Raising a lower bound with batches of operators: 6 electrons in 5 orbitals of methyl isocyanate with its N–C3 bond stretched to 1.35 Å

Methyl isocyanate (C₂H₃NO, SMILES CN=C=O, with its heavy atoms numbered from the left), with its N–C3 bond stretched from 1.19 to 1.35 Å. Its heavy atoms lie in the xy plane. Bond lengths in Å: C3–O 1.16. We keep 6 electrons in 5 localized RHF/cc-pVDZ orbitals, and freeze the other 24. Filled in the mean field: 1 = π(C3–O), 2 = πz(C3–O), 3 = σ(N–C3). Empty: 4 = πz*(N–C3–O), 5 = π*(N–C3–O).

Let a_p and b_p remove an up and a down electron from orbital p, and E_pq = a_p†a_q + b_p†b_q. Then H = Σ h_pq E_pq + ½ Σ (pq|rs) (E_pq E_rs − δ_qr E_ps) is defined by these rounded integrals, with h_pq = h_qp and (pq|rs) = (qp|rs) = (rs|pq). Any others are set to zero. That can drop small repulsion integrals, apart from their mean field, which we add to h. With that and the rounding, this H is only a model of the active space. Energies are in millihartree.
h11 = −3079, h22 = −3079, h33 = −3071, h44 = −2372, h55 = −2416, h13 = 32, h15 = −152, h24 = −155, h35 = −95
(11|11) = 661, (11|22) = 609, (11|33) = 316, (11|44) = 435, (11|55) = 481, (22|22) = 674, (22|33) = 310, (22|44) = 459, (22|55) = 451, (33|33) = 757, (33|44) = 495, (33|55) = 499, (44|44) = 519, (44|55) = 488, (55|55) = 543
(12|12) = 30, (13|13) = 6, (14|14) = 10, (15|15) = 114, (23|23) = 4, (24|24) = 105, (25|25) = 11, (34|34) = 29, (35|35) = 40, (45|45) = 21
(11|13) = 8, (11|15) = 116, (11|24) = 99, (11|35) = 28, (22|13) = 7, (22|15) = 104, (22|24) = 122, (22|35) = 26, (33|13) = −21, (33|15) = −86, (33|24) = −83, (33|35) = −2, (44|13) = −5, (44|15) = −26, (44|24) = −30, (44|35) = 15, (55|13) = −9, (55|15) = −31, (55|24) = −18, (55|35) = 27
(12|14) = 8, (12|25) = 9, (12|45) = 13, (13|15) = 10, (13|24) = 7, (13|35) = −10, (14|25) = 10, (14|45) = −4, (15|24) = 89, (15|35) = −3, (23|25) = 2, (23|34) = −9, (25|45) = −4, (34|45) = 3

E₀ is the lowest energy of this finite-basis H for 6 electrons with total spin 0. ⟨H⟩ is linear in the moments γ_pq = ⟨E_pq⟩ and Γ(pq|rs) = ⟨E_pq E_rs⟩ − δ_qr γ_ps, the spin-free one- and two-electron reduced density matrices (RDMs). As H is real, we can take the state to be real, with γ_pq = γ_qp and Γ(pq|rs) = Γ(rs|pq) = Γ(qp|sr). Minimizing ⟨H⟩ over all values of the moments that meet a chosen set of necessary conditions is a semidefinite program, and gives a lower bound (the variational 2-RDM method, or bootstrap).

Our operators are the excitations E_pq, the triplet excitations M_pq = √6 b_p†a_q, the singlet pairs S_pq = b_q a_p + b_p a_q, the triplet pairs T_pq = √6 a_q a_p, the hole pairs S† and T†, and c_p = √2 a_p and c†. The square roots only clear fractions. Averaging a state over all directions of its spin leaves γ and Γ unchanged, so we always do so, for trial states too. Then γ and Γ determine the averages of our operators' products, through ⟨a_p†a_q⟩ = γ_pq/2, ⟨a_p†b_r†b_s a_q⟩ = [2Γ(pq|rs) + Γ(ps|rq)]/6 and ⟨a_p†a_r†a_s a_q⟩ = [Γ(pq|rs) − Γ(ps|rq)]/6, and the same with a and b exchanged.

The N-representability conditions that we impose are:
- Sum rules, two for the number of electrons and one for the total spin: Σ γ_pp = 6, Σ_r Γ(pq|rr) = 5γ_pq and Σ_r Γ(pr|rq) = −γ_pq.
- The square O†O has ⟨O†O⟩ ≥ 0 for every real combination O of the operators in a chosen basis, so that their moment matrix ⟨A†B⟩ is positive semidefinite. It has a block for each type of operator, and the constant 1 counts as type E. Complete blocks give the P (S, T), Q (S†, T†) and G (E, M) conditions.

For a cubic operator O, the three-body terms cancel in the anticommutator {O†, O} = O†O + OO†, which we take as its square. So ⟨{O†, O}⟩ ≥ 0 is one more condition on the same moments (Erdahl). Cubic operators in the basis get blocks of their own, with entries ⟨{A†, B}⟩. The blocks Ec and Ma hold the products E_pq c_r (spin 1/2) and M_pq a_r (spin 3/2), and if complete they give the T2 condition. Sc and Ta hold S_pq c_r (spin 1/2) and T_pq a_r (spin 3/2), and give T1. Not all are independent, as S_pq c_r + S_qr c_p + S_rp c_q = 0.

This H is small enough to diagonalize, so we do that first. To make a trial state, we take the main kets of the exact lowest state, and optimize and round their amplitudes. This trial state, which we don't normalize, gives an upper bound. In its kets, pq creates the singlet pair a_p†b_q† + a_q†b_p†, and pp creates a_p†b_p†.
ψ = 1000|11 22 33⟩ − 84|22 33 55⟩ − 77|11 33 44⟩ − 53|15 24 33⟩ − 27|11 24 33⟩ − 26|15 22 33⟩ − 19|11 22 55⟩ − 16|15 33 44⟩ − 16|24 33 55⟩ − 14|11 22 44⟩ + 10|12 33 45⟩ − 8|11 33 55⟩ − 7|22 33 44⟩ + 4|33 44 55⟩ + 2|11 24 55⟩ + 2|11 44 55⟩ + 2|22 44 55⟩ − |11 24 35⟩ − |11 35 44⟩ + |13 24 55⟩ + |15 22 44⟩
Its energy is U ≈ −11544.725, and its correlation energy, counted from its first ket, is 39. The orbitals hold 1.97, 1.97, 2.00, 0.03 and 0.03 electrons. By the gap we mean U minus the lower bound, and by a gain or loss a rise or fall of the lower bound. We also use E₀ to judge our progress and decide when to stop.

We start with every linear and quadratic operator in the basis. The bound is then −11545.518.

For a large molecule, one solve for each operator is too slow, so here we add batches of up to 4. A candidate is an operator or small group that would give its block a negative eigenvalue at the minimizer, and its square is that of the lowest eigenvector. In each round we shortlist up to 80 candidates, by cheap estimates that use ψ. Choices are made before rounding, and ties or very near ties are broken arbitrarily. Gains, losses and computed bounds follow from the rounded gaps, so a very small gain or loss shows as zero. Moments, matrix entries, weights and other diagnostics are each rounded from unrounded values, so they can disagree in the last digits, or show as zero when small. Numbers are computed in floating point unless they are called proved. Proved bounds are rounded outwards, and the windows between them come from the printed numbers, as do percentages. By the minimizer we mean the optimal moments, taken near their analytic centre if they aren't unique.

If a square averages to −v at the minimizer, forcing it up to zero should raise the bound by about kv²/2, where k is its stiffness. A new operator often gains more than that, since it allows other squares too. One extra solve gives the stiffness of every square: 1/k = gᵀ(∇²Φ)⁻¹g, where g is the gradient of that average with respect to the independent moments, and Φ = −μ Σ log det is the interior-point solver's barrier, summed over the blocks and scalar inequalities, at the central path's point with μ = gap/200.

Candidates can overlap, if they push the minimizer the same way. With C_ij = g_iᵀ(∇²Φ)⁻¹g_j, the overlap of two is C_ij/√(C_ii C_jj), and a batch's joint estimate is the maximum of w·v − wᵀCw/2 over weights w ≥ 0. We fill batches in several ways: by violation per operator, by estimate per operator, by whatever adds most to the joint estimate per operator, and by estimate within each of the two most promising blocks, if that gives a full batch that is new. To offset the factors √6, we divide the violations in blocks Ma and Ta by 1.5 before comparing them. We then solve again for each batch and keep the best. The gains of single candidates and pairs are shown only for comparison, and the pairs are mostly those with the lowest and highest overlaps.

The dual solution is a certificate: it writes ⟨H⟩ as the bound plus nonnegative terms, such as weighted squares. A term's slack is its value in ψ, so the slacks add up to the gap and show where the bound, or ψ, falls short. In a tight certificate, an operator's square can therefore have a large weight only if the operator nearly annihilates ψ. A certificate's split into squares isn't unique, so squares that we quote in different places can come from different splits.

Round 1. The gap is 0.793.
Terms with most slack, taking at most one from each block: the square of E15 + 0.91 E24 + 0.69 E22 − 2.64 + … with weight 199 has 0.38.
The candidates in any of the batches:
add | lowest eigenvector of the enlarged matrix | eigenvalue −v | eigenvector's square in ψ | k | kv²/2 | gain
M41a4, M42a5 | 0.8 M41a4 + 0.6 M42a5 | −0.0010 | 0.0011 | 60000 | 0.030 | 0.031
M51a4, M52a5 | 0.8 M52a5 + 0.6 M51a4 | −0.0011 | 0.00063 | 58000 | 0.035 | 0.030
S11c4, S15c2, S22c4, S33c4 | 0.6 S15c2 − 0.6 S22c4 − 0.4 S11c4 + 0.1 S33c4 | −0.0031 | 0.00093 | 22000 | 0.11 | 0.109
Some pairs of them:
one | other | overlap | gain from both
M41a4, M42a5 | M51a4, M52a5 | 0.73 | 0.037
M41a4, M42a5 | S11c4, S15c2, S22c4, S33c4 | 0.37 | 0.110
M51a4, M52a5 | S11c4, S15c2, S22c4, S33c4 | 0.55 | 0.109
The batches:
filled by | candidates | sum of estimates | joint estimate | gain
most violated | S11c4, S15c2, S22c4, S33c4 | 0.11 | 0.11 | 0.109
highest estimates | S11c4, S15c2, S22c4, S33c4 | 0.11 | 0.11 | 0.109
best joint estimate | S11c4, S15c2, S22c4, S33c4 | 0.11 | 0.11 | 0.109
block Ma only | M51a4, M52a5; M41a4, M42a5 | 0.065 | 0.037 | 0.037
We keep S11c4, S15c2, S22c4 and S33c4. Since S33c4 takes an electron from the nearly empty πz*(N–C3–O), and its adjoint puts an electron into the nearly full σ(N–C3), both nearly annihilate ψ, and its square averages to only 0.11 there. The new certificate has S33c4 in the square of S15c2 − 0.93 S22c4 − 0.67 S11c4 + 0.18 S33c4, with weight 29.

Round 2. The gap is 0.684.
The candidates in any of the batches:
add | eigenvector | −v | in ψ | k | kv²/2 | gain
M32a3, M32a5 | M32a3 + 0.06 M32a5 | −0.00047 | 0.00015 | 81000 | 0.009 | 0.011
M41a4, M51a5 | M51a5 + 0.2 M41a4 | −0.00085 | 0.00017 | 17000 | 0.006 | 0.004
S11c2 | 0.7 S15c2 − 0.5 S11c4 − 0.5 S22c4 + 0.009 S11c2 + … | −0.00061 | 0.00086 | 99000 | 0.018 | 0.031
S11c5, S33c5 | S11c5 − 0.1 S33c5 | −0.00087 | 0.0024 | 5700 | 0.002 | 0.002
S12c5 | 0.7 S15c2 + 0.5 S12c5 − 0.4 S22c4 − 0.3 S11c4 + … | −0.00027 | 0.00084 | 200000 | 0.007 | 0.013
S25c1 | 0.7 S25c1 + 0.5 S22c4 + 0.4 S11c4 − 0.3 S15c2 + … | −0.00052 | 0.0017 | 47000 | 0.006 | 0.013
S55c4 | 0.7 S15c2 − 0.6 S22c4 − 0.5 S11c4 − 0.007 S55c4 + … | −0.00018 | 0.00085 | 250000 | 0.004 | 0.009
Some pairs of them:
one | other | overlap | gain from both
M32a3, M32a5 | S11c2 | −0.11 | 0.042
M32a3, M32a5 | S11c5, S33c5 | −0.28 | 0.018
S11c5, S33c5 | S12c5 | 0.40 | 0.013
S12c5 | S25c1 | 0.99 | 0.013
The batches:
filled by | candidates | sum of estimates | joint estimate | gain
most violated | S11c2; S25c1; S11c5, S33c5 | 0.026 | 0.027 | 0.056
highest estimates | S11c2; S12c5; S25c1; S55c4 | 0.035 | 0.029 | 0.060
best joint estimate | S11c2; S12c5; M32a3, M32a5 | 0.034 | 0.041 | 0.069
block Ma only | M32a3, M32a5; M41a4, M51a5 | 0.015 | 0.015 | 0.013
We keep M32a3, M32a5, S11c2 and S12c5. Since M32a5 puts an electron into the nearly full σ(N–C3), and its adjoint puts an electron into the nearly full πz(C3–O), both nearly annihilate ψ, and its square averages to only 0.065 there. The new certificate has M32a5 in the square of M32a3 + 0.05 M32a5, with weight 36.

Round 3. The gap is 0.615.
The candidates in any of the batches:
add | eigenvector | −v | in ψ | k | kv²/2 | gain
M11a2, M42a4 | 0.9 M42a4 − 0.4 M32a3 + 0.2 M11a2 + … | −0.00087 | 0.00025 | 9900 | 0.004 | 0.006
M21a3 | M32a3 + 0.05 M32a5 + 0.03 M21a3 | −0.000061 | 0.00017 | 270000 | 0.001 | 0.002
M31a3 | M31a3 | −0.00054 | 0.000017 | 120000 | 0.017 | 0.012
M31a4 | M32a3 + 0.2 M32a5 + 0.2 M31a4 | −0.00032 | 0.00037 | 49000 | 0.003 | 0.005
M42a4, M52a5 | 0.9 M42a4 − 0.4 M32a3 + 0.2 M52a5 − 0.03 M32a5 | −0.00072 | 0.00017 | 18000 | 0.005 | 0.006
S13c2, S13c4, S34c5, S35c4 | 0.8 S35c4 + 0.4 S22c4 − 0.2 S13c4 − 0.2 S34c5 + … | −0.0010 | 0.00056 | 39000 | 0.020 | 0.022
S15c4 | 0.8 S15c2 − 0.4 S22c4 − 0.4 S11c4 + 0.07 S15c4 + … | −0.00014 | 0.00065 | 280000 | 0.003 | 0.007
S45c1 | 0.8 S15c2 − 0.4 S22c4 − 0.4 S11c4 − 0.1 S45c1 + … | −0.00016 | 0.00062 | 290000 | 0.004 | 0.008
S55c2 | 0.7 S15c2 − 0.5 S22c4 − 0.4 S11c4 + 0.07 S55c2 + … | −0.00025 | 0.00069 | 140000 | 0.004 | 0.012
S55c4 | 0.7 S15c2 − 0.5 S22c4 − 0.4 S11c4 − 0.004 S55c4 + … | −0.000061 | 0.00062 | 870000 | 0.002 | 0.004
Some pairs of them:
one | other | overlap | gain from both
M21a3 | M31a3 | −0.25 | 0.016
M31a3 | S55c2 | −0.03 | 0.024
S15c4 | S45c1 | 0.83 | 0.009
S15c4 | S55c2 | 0.88 | 0.013
The batches:
filled by | candidates | sum of estimates | joint estimate | gain
most violated | M31a3; M11a2, M42a4; S55c2 | 0.025 | 0.022 | 0.027
highest estimates | M31a3; S55c2; S45c1; S15c4 | 0.028 | 0.022 | 0.026
best joint estimate | M31a3; S55c2; M21a3; S55c4 | 0.024 | 0.026 | 0.032
block Sc only | S13c2, S13c4, S34c5, S35c4 | 0.020 | 0.021 | 0.022
block Ma only | M31a3; M31a4; M42a4, M52a5 | 0.025 | 0.020 | 0.016
We keep M21a3, M31a3, S55c2 and S55c4. The new certificate has M21a3 in the square of M32a3 + 0.05 M32a5 + 0.03 M21a3, with weight 49.

With 12 operators added, the bound is −11545.308 and the gap is 0.583. We stop here, because none of the batches that we try next would close even a twentieth of the gap.

To judge what completing one block would gain, we can add up kv²/2 over the negative eigenvectors that it would have at the last minimizer:
block | lowest eigenvalue | Σ kv²/2 | gain
Ec | −0.0036 | 0.77 | 0.561
Ma | −0.0028 | 0.20 | 0.193
Sc | −0.0028 | 0.070 | 0.171
Ta | 0 | 0 | 0.000
Completing every cubic block would leave a gap of 0.022.

The sum-of-squares certificate for the conditions that we chose, rounded to rational numbers and verified in exact arithmetic, proves E₀ ≥ −11545.308. These are some of its main squares:
weight | operator | slack
196 | E24 + 0.9 E15 + 0.58 E22 − 2.21 + … | 0.34
178 | T12† − 0.13 T25† + 0.09 T14† − 0.07 T34† + … | 0.04
127 | M22 + 0.95 M11 + 0.95 M44 + 0.92 M55 + … | 0.004
53 | E54 + E12 − 0.97 E21 − 0.91 E45 + … | 0.004
35 | M15 + 0.85 M24 + 0.29 M44 + 0.25 M55 + … | 0.01
64 | S15c2 − 0.61 S22c4 − 0.5 S11c4 + 0.42 S12c5 + … | 0.06
The sum M22 + M44 is √6 times the spin-lowering operator of πz(C3–O) and πz*(N–C3–O) together, whose spins largely cancel: its square averages to 0.0023 in ψ, against 0.046 for M22 alone.

With the trial state, we have proved −11545.308 ≤ E₀ ≤ −11544.724, a window of 0.584, or 1.5% of ψ's correlation energy. Our earlier diagonalization gave E₀ ≈ −11544.735, so the lower bound is off by 0.573 and the upper by 0.011.